Two unequal rooms joined by two doors

The hard box 0 < x < 13, 0 < y < 9 has a thin hard wall at x = 8, open for 0 < y < 3 and 4 < y < 8. Bound the lowest levels of the continuum −∇².

Bounds, including those on the lowest level's shift, are rounded outwards (lower ones down, upper ones up). Gaps, percentages and the shift come from the printed numbers.

Without the wall, the first levels are 250π²/13689 = 0.1802 and 493π²/13689 = 0.3554. With the doors shut, the first is 145π²/5184 = 0.27606. At energy E, the mode sin qy with q = mπ/9 has κ = √(q² − E), and with unit value at the wall and zero at both ends, its slope drops there by D = κ(coth 8κ + coth 5κ).

Weinstein's method lowers the levels by relaxing ψ = 0 on the wall to the single condition ∫gψ dy = 0. Take g = 8 on (3, 3.25), 5 on (3.25, 3.75), 12 on (3.75, 4), 7 on (8, 8.25) and 1 on (8.25, 9), so that G = ∫g sin qy dy = [8 cos(3q) − 3 cos(13q/4) + 7 cos(15q/4) − 12 cos(4q) + 7 cos(8q) − 6 cos(33q/4) − cos(9q)]/q. At E = 0.241:

m | κ | D | G | G²/D ≤
1 | 0.3451855i | −0.9179 | 7.6714 | −64.11
2 | 0.4964 | 1.000 | 3.307 | 10.94
3 | 0.9250 | 1.850 | −2.205 | 2.63
4 | 1.3071 | 2.6142 | −8.5629 | 28.05
5 | 1.675 | 3.350 | 1.650 | 0.82
6 | 2.036 | 4.072 | 3.295 | 2.67
7 | 2.3936 | 4.787 | 5.560 | 6.46
8 | 2.749 | 5.498 | −4.062 | 3.01
9 | 3.103 | 6.206 | −2.919 | 1.38
10 | 3.456 | 6.912 | −0.982 | 0.14

The later terms add at most 7.17, for a total of at most −0.84. A negative total means that the constraint removes the one level below E, so λ₁ ≥ 0.241. From above, let ψ solve −∇²ψ = Eψ in each room. Across the doors it is piecewise linear, with 0 at the ends and 2 at 1.5, 2 at 2.5, 4 at 4.5, 6 at 6 and 3 at 7.5. Its transform is F = [4/3 sin(3q/2) + 4 sin(5q/2) − 4 sin(3q) − 8 sin(4q) + 20/3 sin(9q/2) + 10/3 sin(6q) + 4 sin(15q/2) − 6 sin(8q)]/q². At E = 0.246:

m | κ | D | F | F²D ≤
1 | 0.352354i | −1.1216 | 15.5078 | −269.7
2 | 0.4913 | 0.9903 | −7.387 | 54.1
3 | 0.9223 | 1.845 | 2.187 | 8.9
4 | 1.305 | 2.610 | 7.040 | 129.4
5 | 1.6734 | 3.347 | −1.608 | 8.7
6 | 2.035 | 4.070 | −1.185 | 5.8
7 | 2.3926 | 4.785 | −1.964 | 18.5
8 | 2.748 | 5.496 | 1.085 | 6.5
9 | 3.102 | 6.204 | 0.540 | 1.9
10 | 3.455 | 6.910 | 0.107 | 0.1

The later terms add at most 30.8, for a total of at most −5. This has the sign of ∫|∇ψ|² − Eψ², so λ₁ ≤ 0.246. With several functions of each kind the sums become matrices, whose negative eigenvalues count the levels. The first row below starts afresh, with a constant g on each piece of wall and a single hat function in each door, and later rows subdivide these, most finely near the wall's tips.

functions g, ψ | λ₁ | λ₂ | λ₃ | λ₄ | λ₁'s gap/shift | time
2, 2 | 0.239 to 0.254 | 0.404 to 0.433 | 0.586 to 0.609 | 0.670 to 0.682 | 45% | 0.1 s
7, 8 | 0.2413 to 0.2443 | 0.4086 to 0.4140 | 0.5928 to 0.5971 | 0.6719 to 0.6741 | 9.0% | 0.1 s
14, 18 | 0.24226 to 0.24296 | 0.4102 to 0.4115 | 0.5940 to 0.5950 | 0.6725 to 0.6731 | 2.1% | 0.2 s
31, 36 | 0.242545 to 0.242612 | 0.4107 to 0.4109 | 0.5943 to 0.5945 | 0.6727 to 0.6728 | 0.20% | 0.4 s

The shift of λ₁ from the shut room is 0.03344 to 0.03352, and the table divides by the first. That is 35% of what removing the wall would give, with 78% of it open.